Exactly solvable pieces for the spin-1 Heisenberg model on the line graph of the dice lattice, J = (1/2, 1, 1, 2/3)

Spins 1 sit on the infinite line graph of the dice lattice (a site on each of its bonds, with two sites joined if those bonds meet). Its 2D cell has six sites (A1 to A6), and A4(−1,1) is A4 shifted by (−1,1) cells. Each cell's 21 bonds form four symmetry classes:
class 1, J₁ = 1/2: A1–A4(−1,1), A1–A5(0,1), A2–A3(−1,1), A2–A6(−1,0), A3–A6(0,−1), A4–A5(1,0) (making triangles)
class 2, J₂ = 1: A1–A2, A1–A6, A2–A5, A3–A4, A3–A5, A4–A6 (making hexagons)
class 3, J₃ = 1: A1–A4, A1–A5, A2–A3, A2–A6, A3–A6, A4–A5 (making triangles)
class 4, J₄ = 2/3: A1–A3, A2–A4, A5–A6 (making dimers)
H = Σ J Sᵢ·Sⱼ counts each bond once, with ħ = 1. Bound the ground-state energy per site, e.

Decimal bounds are rounded outwards (lower ones down, upper ones up). Gaps and percentages come from the printed numbers.

Let cₖ be the mean of ⟨S·S⟩ over class k. The classes have 1, 1, 1 and 1/2 bonds per site, so e = (1/2)c₁ + c₂ + c₃ + (1/3)c₄. An operator inequality on a small piece, averaged over its symmetry copies, constrains c₁, c₂, c₃ and c₄ in any state. Minimizing e under such constraints gives a lower bound. A piece's sites are numbered as listed, and a sum of spins shares its letter with its quantum number.

Single bonds allow −2 ≤ c₁, c₂, c₃, c₄ ≤ 1, so e ≥ −17/3, with the optimum c = (−2, −2, −2, −2).

Stars.
(a) On the five-arm star {A1, A2, A3, A4, A5, A6}, K = S₂+…+S₆ and T = S₁+K give S₁·K = (1/2)T(T+1) − (1/2)K(K+1) − 1, with minimum −6 at (K, T) = (5, 4) (next −5 at (4, 3), then −4 at (3, 2)). Its bonds 1–2, 1–6 (class 2), 1–4, 1–5 (class 3) and 1–3 (class 4) give 2c₂ + 2c₃ + c₄ ≥ −6, which the last optimum's −10 violates.
(b) On the six-arm star {A1, A2, A4, A5, A6, A5(0,1), A4(−1,1)}, K = S₂+…+S₇ and T = S₁+K give S₁·K = (1/2)T(T+1) − (1/2)K(K+1) − 1, with minimum −7 at (K, T) = (6, 5) (next −6 at (5, 4), then −5 at (4, 3)). Its bonds 1–6, 1–7 (class 1), 1–2, 1–5 (class 2) and 1–3, 1–4 (class 3) give 2c₁ + 2c₂ + 2c₃ ≥ −7, which the last optimum's −12 violates.
(c) On the seven-arm star {A1, A2, A3, A4, A5, A6, A5(0,1), A4(−1,1)}, K = S₂+…+S₈ and T = S₁+K give S₁·K = (1/2)T(T+1) − (1/2)K(K+1) − 1, with minimum −8 at (K, T) = (7, 6) (next −7 at (6, 5), then −6 at (5, 4)). Its bonds 1–7, 1–8 (class 1), 1–2, 1–6 (class 2), 1–4, 1–5 (class 3) and 1–3 (class 4) give 2c₁ + 2c₂ + 2c₃ + c₄ ≥ −8, which the last optimum's −14 violates.
By (a), (b) and (c), e = (1/4)(2c₂ + 2c₃ + c₄) + (1/6)(2c₁ + 2c₂ + 2c₃) + (1/12)(2c₁ + 2c₂ + 2c₃ + c₄) ≥ −3/2 − 7/6 − 2/3 = −10/3, now at c = (−1, −1, −3/2, −1).

Simplices.
(d) On the triangle {A1, A5(0,1), A4(−1,1)}, T = S₁+S₂+S₃ gives S₁·S₂ + S₁·S₃ + S₂·S₃ = (1/2)T(T+1) − 3, with minimum −3 at T = 0 (next −2 at 1, then 0 at 2). Its three bonds of class 1 give 3c₁ ≥ −3, which the last optimum's −3 just meets.
(e) On the 6-site simplex {A1, A2, A3, A4, A5, A6}, T = S₁+…+S₆ gives (the sum of all pairs' products among S₁, S₂, S₃, S₄, S₅, S₆) = (1/2)T(T+1) − 6, with minimum −6 at T = 0 (next −5 at 1, then −3 at 2). Its six class-2, six class-3 and three class-4 bonds give 6c₂ + 6c₃ + 3c₄ ≥ −6, which the last optimum's −18 violates.
By c₄ ≤ 1, (d) and (e), e = (1/6)(−c₄) + (1/6)(3c₁) + (1/6)(6c₂ + 6c₃ + 3c₄) ≥ −1/6 − 1/2 − 1 = −5/3, now at c = (−1, −3/2, 0, 1).

Complete multipartite pieces gain nothing, as c = (−1, −3/2, 0, 1) still satisfies all 15 inequalities kept for these pieces, which aren't listed here.

Pieces with weighted inner bonds.
(f) On the 7-site piece {A1, A5(0,1), A4(−1,1), A2, A4, A5, A6}, K = S₂+S₃, L = S₄+S₅+S₆+S₇, M = K+L and T = S₁+M give 2S₁·M + S₄·S₅ + S₄·S₆ + S₄·S₇ + S₅·S₆ + S₅·S₇ + S₆·S₇ + S₂·S₃ = T(T+1) − M(M+1) + (1/2)L(L+1) + (1/2)K(K+1) − 8, with minimum −10 at (K, L, M, T) = (1, 1, 2, 1), (1, 2, 3, 2), (2, 1, 3, 2) and (2, 2, 4, 3) (next −9). Its three class-1, four class-2, four class-3 and two class-4 bonds, counted with their weights, give 5c₁ + 6c₂ + 6c₃ + 2c₄ ≥ −10, which the last optimum's −12 violates.
By c₄ ≤ 1, (e) and (f), e = (1/15)(−c₄) + (1/15)(6c₂ + 6c₃ + 3c₄) + (1/10)(5c₁ + 6c₂ + 6c₃ + 2c₄) ≥ −1/15 − 2/5 − 1 = −22/15, now at c = (−3/5, −1, −1/2, 1).

Trial states give upper bounds.
Point the spins in a plane, with A1 at 0°, A2 at 120°, A3 at 0°, A4 at 120°, A5 at 240°, A6 at 240° in every cell. Then c₁ = cos 120°, c₂ = cos 120°, c₃ = cos 120° and c₄ = cos 0°, so e ≤ −11/12 < −0.9166.
Or isolate the 6-site simplex {A1, A3, A2, A4, A5, A6}, repeated in every cell. Rotation-averaged ground states make all other bonds vanish. On {A1, A3, A2, A4, A5, A6}, K = S₁+S₂, L = S₃+S₄, M = S₅+S₆ and T = K+L+M give K·L + K·M + L·M + (2/3)S₅·S₆ + (2/3)S₃·S₄ + (2/3)S₁·S₂ = (1/2)T(T+1) − (1/6)M(M+1) − (1/6)L(L+1) − (1/6)K(K+1) − 4, with minimum −7 at (K, L, M, T) = (2, 2, 2, 0). So e ≤ (−7)/6 = −7/6 < −1.1666.

Each row keeps the pieces above it, except in the last column. Gaps run from the exact fractions above to the −7/6 of the product of pieces, relative to its magnitude.
pieces added | inequalities kept for these pieces (the strongest for each left side) | e ≥ | gap | e ≥ from these and single bonds
single bonds | 8 | −5.6667 | 386% | −5.6667
stars | 36 | −3.3334 | 186% | −3.3334
simplices | 7 | −1.6667 | 43% | −1.6667
complete multipartite pieces | 15 | −1.6667 | 43% | −3.1667
pieces with weighted inner bonds | 767 | −1.4667 | 26% | −1.4667
The last column also rests on:
  6c₂ + 4c₃ + 3c₄ ≥ −8, from equal weights on the complete multipartite graph of 1 + 1 + 2 + 2 sites {A2, A4, A1, A5, A3, A6}
  8c₂ + 8c₃ + 4c₄ ≥ −8, from weights 2 (1–2, 1–3, 1–4, 1–5, 1–6) and 1 (2–3, 2–4, 2–5, 2–6, 3–4, 3–5, 3–6, 4–5, 4–6, 5–6) on the 6-site simplex {A1, A2, A3, A4, A5, A6}
  for complete multipartite pieces, e = (1/2)c₁ + (1/3)c₃ + (1/6)(−c₄) + (1/6)(6c₂ + 4c₃ + 3c₄) ≥ −1 − 2/3 − 1/6 − 4/3 = −19/6
  for pieces with weighted inner bonds, e = (1/15)(−c₄) + (1/20)(8c₂ + 8c₃ + 4c₄) + (1/10)(5c₁ + 6c₂ + 6c₃ + 2c₄) ≥ −1/15 − 2/5 − 1 = −22/15
Of the inequalities kept in all rows together, 817 aren't printed above, as no bound in the table needs them.

So −1.4667 ≤ e ≤ −1.1666. With e ≤ −7/6, single bonds and the lettered inequalities force −1.000 ≤ c₁ ≤ 0.000.

Varying J₄ alone also uses:
  5c₁ + 8c₂ + 8c₃ + 4c₄ ≥ −11, from weights 2 (1–2, 1–3, 1–4, 1–5, 1–6, 1–7, 1–8) and 1 (2–3, 4–5, 4–6, 4–7, 4–8, 5–6, 5–7, 5–8, 6–7, 6–8, 7–8) on the 8-site piece {A1, A5(0,1), A4(−1,1), A2, A3, A4, A5, A6}
The bound is then a broken line:
J₄ | optimal c | e ≥
0 to 1 | (−3/5, −1, −1/2, 1) | −9/5 + (1/2)J₄
1 to 2 | (−3/5, 3/5, −3/5, −2) | −3/10 − J₄